Classical spins with Kitaev terms on the lattice of corner-sharing octahedra, with J₁, K₁ and J₂

The infinite lattice of corner-sharing octahedra consists of the integer points (x, y, z) with exactly one odd coordinate, with metric R² = x² + y² + z². Each site has a classical unit vector S in three dimensions, and each pair of class 1 has the energy J₁ S·S′ + K₁ S_γS′_γ and each pair of class 2 has the energy J₂ S·S′. For the separation (x, y, z) from S to S′, n is the shortest integer vector along it, and γ is the axis on which n vanishes.

class | R² | example | pairs per site
1 | 2 | (1,0,0) to (0,1,0) | 4
2 | 4 | (0,1,0) to (2,1,0), ends share 2 class-1 neighbours | 2

Bound the ground-state energy per site, E₀, for (J₁, K₁, J₂) = (1, −2, 2), (−5, 6, 2), (5, 2, 2) and (−1, 2, 1).

Lower bounds given as decimals are rounded down. Gaps come from the printed bounds.

The Luttinger–Tisza method relaxes |S| = 1 on every site to ⟨|S|²⟩ = 1 on average. The energy is then a quadratic form in Fourier modes, so E₀ ≥ min λ(k), where λ is the lowest eigenvalue of Λ = ½ Σ M e^(ik·r), summed over the separations r from one sublattice to another, with M the matrix of a bond S·MS′. Here k·r = ux + vy + wz, and the sublattices are those of (0,0,1), (0,1,0) and (1,0,0). The nonzero upper entries are
Λ(1x,1x) = Λ(1y,1y) = Λ(1z,1z) = J₂(cos 2u + cos 2v)
Λ(1x,2x) = 2J₁ cos v cos w + 2K₁ cos v cos w
Λ(1x,3x) = Λ(1z,3z) = 2J₁ cos u cos w
Λ(1y,2y) = Λ(1z,2z) = 2J₁ cos v cos w
Λ(1y,3y) = 2J₁ cos u cos w + 2K₁ cos u cos w
Λ(2x,2x) = Λ(2y,2y) = Λ(2z,2z) = J₂(cos 2u + cos 2w)
Λ(2x,3x) = Λ(2y,3y) = 2J₁ cos u cos v
Λ(2z,3z) = 2J₁ cos u cos v + 2K₁ cos u cos v
Λ(3x,3x) = Λ(3y,3y) = Λ(3z,3z) = J₂(cos 2v + cos 2w)

Symmetric points of the zone, with some exact eigenvalues, are:
k₁ = (0°, 0°, 0°): 2J₂ − 2J₁ − 2K₁ (×3), and six more
k₂ = (90°, 0°, 0°): −2J₁ − 2K₁, −2J₁ (×2), 2J₁ (×2), 2J₂ (×3), 2J₁ + 2K₁
k₃ = (90°, 90°, 0°): −2J₂ (×3), 0 (×6)
k₄ = (90°, 90°, 90°): −2J₂ (×9)

For (1, −2, 2), the largest singular value of M is 1 in class 1 and 2 in class 2, so term by term E₀ ≥ −4·1 − 2·2 = −8.
In floating point, λ = 0, −2, −4, −4 at the symmetric points. The least found is −4, at k₃ and k₄. A grid of N steps along each reciprocal period misses at most B(2π/N)²/8, where B sums bounds on Λ's second derivatives in those phases. With B = 15/2, the grids N = 8, 64, 256 (refined only where needed, in interval arithmetic) each have the least λ = −4, and so prove E₀ ≥ −4.58, −4.0091, −4.0006, in 8 s.
Coplanar spins with periods (2,2,0), (2,0,2), (0,2,2), pointing along [−1,0,0] at (1,0,0), (0,0,1); [0,−1,0] at (0,1,0); [1,0,0] at (3,0,0), (2,0,1); [0,1,0] at (2,1,0), have energies per site, coupling by coupling, of (0, 0, −4) and E = −4. So −4.0006 ≤ E₀ ≤ −4. Relative to the size of the upper bound, the gaps were 100% (terms) and 0.015% (Luttinger–Tisza, all from the grid and rounding).

For (−5, 6, 2), the largest singular value of M is 5 in class 1 and 2 in class 2, so term by term E₀ ≥ −4·5 − 2·2 = −24.
Here λ = −9.1774, −10, −4, −4 at the symmetric points. The least found is −10, at k₂. With B = 15, the grids N = 8, 64, 8192 each have the least λ = −10, and so prove E₀ ≥ −11.2, −10.019, −10.0001, in 3 s.
Noncoplanar spins, optimized in the 24-site cell with periods (4,0,0), (0,4,0), (0,0,4) (directions not listed), have energies (−10, 0, 0) and E = −10. So −10.0001 ≤ E₀ ≤ −10. The gaps were 140% (terms) and 0.0010% (Luttinger–Tisza, all from the grid and rounding).

For (5, 2, 2), the largest singular value of M is 7 in class 1 and 2 in class 2, so term by term E₀ ≥ −4·7 − 2·2 = −32.
Here λ = −10, −14, −4, −4 at the symmetric points. The least found is −14, at k₂. With B = 18, the grids N = 8, 64, 8192 each have the least λ = −14, and so prove E₀ ≥ −15.4, −14.022, −14.0001, in 2 s.
Noncoplanar spins, optimized in the 24-site cell with periods (4,0,0), (0,4,0), (0,0,4) (directions not listed), have energies (−10, −4, 0) and E = −14. So −14.0001 ≤ E₀ ≤ −14. The gaps were 129% (terms) and 0.00071% (Luttinger–Tisza, all from the grid and rounding).

For (−1, 2, 1), the largest singular value of M is 1 in class 1 and 1 in class 2, so term by term E₀ ≥ −4·1 − 2·1 = −6.
Here λ = 0, −2, −2, −2 at the symmetric points. The least found is −2, at k₂, k₃ and k₄. With B = 9/2, the grids N = 8, 32 each have the least λ = −2, and so prove E₀ ≥ −2.35, −2.022, in 2 s.
Coplanar spins with periods (2,2,0), (2,0,2), (0,2,2), pointing along [0,1,0] at (1,0,0); [0,0,1] at (0,1,0), (0,0,1); [0,−1,0] at (3,0,0); [0,0,−1] at (2,1,0), (2,0,1), have energies (0, 0, −2) and E = −2. So −2.022 ≤ E₀ ≤ −2. The gaps were 200% (terms) and 1.1% (Luttinger–Tisza, all from the grid and rounding).